Quantum Max Cut on a graph with 4 vertices and 4 edges, with weights

On 4 qubits, hᵢⱼ = (1 − SWAPᵢⱼ)/2 projects on a singlet. Bound the top eigenvalue λ of Σ w hᵢⱼ over the 4 edges:
w = 3 on 1–2
w = 2 on 2–3, 2–4, 3–4

Bounds are rounded outwards (lower ones down, upper ones up). Percentages come from the printed bounds.

Any state's score bounds λ from below. A maximum cut, {1,3,4} | {2}, misses 3–4, and scores 7/2 as a product state. Singlets on the matching 1–2, 3–4 leave 1/4 on the other edges, and score 5 + 4/4 = 6.

From above, a star of d edges has Σh ≤ (d+1)/2, so the positive parts of 2⟨h⟩ − 1 form a fractional matching. Its dual, yᵢ + yⱼ ≥ w with y = 3 on {2} and 2 on {4} (0 elsewhere), gives λ ≤ (9 + 5)/2 = 7.

Squares of Hermitian operators are nonnegative, and expand by h² = h and {hᵢⱼ, hᵢₖ} = (hᵢⱼ + hᵢₖ − hⱼₖ)/2.
  (3 − 2(h₂₃ + h₂₄ + h₃₄))² = 9 − 6(h₂₃ + h₂₄ + h₃₄), weight 1
The weighted sum is ≥ 0, with constant 9. Each coefficient of −h should reach 3w:
  1–2: 0, short by 9
  2–3, 2–4: 6
  3–4: 6
Since h ≤ 1, λ ≤ (9 + 9)/3 = 6.

The matching state attains this, so λ = 6 exactly, and the stars are 17% off. At level k of a hierarchy, a semidefinite program finds the best sum of squares of degree-k polynomials in Paulis or swaps:
  Pauli level 1 (4 moments): λ ≤ 6.7501, 13% off
  swap level 1 (6 moments): λ ≤ 6.00001, <0.001% off

Total spin 2 scores 0. For each lower total spin S, the top eigenvalue, and its bound from swap level 1 with ⟨hS²⟩ = S(S+1)⟨h⟩ imposed:
  S = 1, irrep [3,1], dimension 4 − 1 = 3: x/2 ≈ 4.732, where x² − 12x + 24 = 0; bound 4.733
  S = 0, irrep [2,2], dimension 6 − 4 = 2: 6; bound 6.001
Only S = 0 has a bound reaching λ.